The transverse-field Ising model on a polyhedron of 10 triangles and 1 quadrilateral, at Γ = 4

With Pauli matrices on 8 sites, H = C − Γ Σ Xᵢ and C = Σ J ZᵢZⱼ over 17 bonds:
J = 2 on 2–4, 2–6, 3–4, 3–6, 4–7, 6–7
J = 1 on 1–2, 3–8, 4–5, 4–8, 5–6, 5–7, 6–8
J = −1 on 1–4, 1–6, 2–3, 7–8
Bound the lowest energy E₀.

Bounds are rounded outwards (lower ones down, upper ones up), and the values g(b) are rounded down before they are summed. Errors come from the printed bounds.

C is least, −19, in 2 configurations, such as {1,4,6} down, which frustrates 3–8, 5–7. So −19 − 8×4 = −51 ≤ E₀ ≤ −32, the energy with every X = 1. Give each site half of its bonds' energy, of size at most ½Σ|J|. Xᵢ anticommutes with that, so E₀ ≥ −2×√(4² + 1.5²) − √(4² + 2²) − 3×√(4² + 3²) − 2×√(4² + 4.5²) ≥ −40.058.

No off-diagonal element is positive, so E₀ ≥ min Hψ/ψ over configurations, for any ψ > 0 (Barta). Take ψ = r^(C/2) with r = 0.8912. If flipping site i raises C by 2bᵢ, then Hψ/ψ = Σ g(bᵢ) with g(b) = −b/2 − 4×0.8912ᵇ, which is at least −5.919 at b = 9, −5.287 at 7, −5.005 at 6, −4.749 at 5, −4.524 at 4, −4.332 at 3, −4.177 at 2, −4.065 at 1, −4 at 0, −3.989 at −1, −4.037 at −2, −4.152 at −3, −4.342 at −4, −4.616 at −5, −4.984 at −6, −5.459 at −7, −6.78 at −9. The worst configuration at 7 of the 19 values of C:
C | configurations | down spins of the worst | Hψ/ψ
−19 | 2 | {1,4,6} | 2g(9) + g(6) + 2g(4) + g(3) + g(2) + g(1) ≥ −38.465
−17 | 2 | {1,4,5,6} | 2g(7) + 2g(6) + g(4) + g(3) + g(2) + g(−1) ≥ −37.606
−15 | 2 | {2,3,5,7} | 2g(7) + 2g(6) + g(3) + g(2) + g(1) + g(−2) ≥ −37.195
−7 | 4 | {1,2,4,6} | 2g(5) + g(4) + 2g(2) + 2g(1) + g(−6) ≥ −35.49
−1 | 50 | {1,4} | g(9) + g(2) + g(1) + 3g(0) + g(−1) + g(−9) ≥ −36.93
5 | 10 | {1,2,7} | g(4) + g(2) + 3g(−1) + g(−3) + g(−4) + g(−6) ≥ −34.146
17 | 2 | {1} | g(−1) + 2g(−2) + g(−3) + 2g(−4) + 2g(−9) ≥ −38.459
The other 12 values of C give at least −36.54, so Barta's bound is E₀ ≥ −38.465.

The eigenvector certifies −34.96541 ≤ E₀ ≤ −34.96540. It has mean X ≈ 0.87, and weight ≈ 0.12 on the 2 minima of C. Optimized Barta and Rayleigh bounds, with sizes counted after symmetry, and errors from that upper end relative to the 2.9654 that it gains below −32:
  log ψ ∝ C (1 parameter): −38.460 (118%) and −34.820 (4.9%)
  a weight per bond (11 parameters): −36.708 (59%) and −34.867 (3.3%)
  + ZᵢZⱼ at distance 2 (22 parameters): −35.529 (19%) and −34.9555 (0.33%)
  + any function of each bᵢ (42 parameters): −35.044 (2.7%) and −34.9647 (0.024%)
Minimizing ⟨H⟩ subject only to ⟨O†O⟩ ≥ 0 needs no enumeration. It gives −35.299 (11%; 73 moments) with O spanned by 1 and single Paulis, −35.299 (11%; 171 moments) with bond ZZ too and −34.9663 (0.030%; 1007 moments, 0.8 s) with all bond strings.

The two simple lower bounds at other fields, each retuned, with wC shared out among the sites and the rest bounded by C's minimum:
Γ | w | anticommutation ≥ | r | Barta ≥ | E₀ ≤
0.25 | 0.15 | −20.20 | 0.633 | −19.43 | −19.08
1 | 0.5 | −23.75 | 0.755 | −21.75 | −20.25
3 | 1 | −33.86 | 0.865 | −32.03 | −28.52
10 | 1 | −83.68 | 0.9517 | −82.85 | −80.93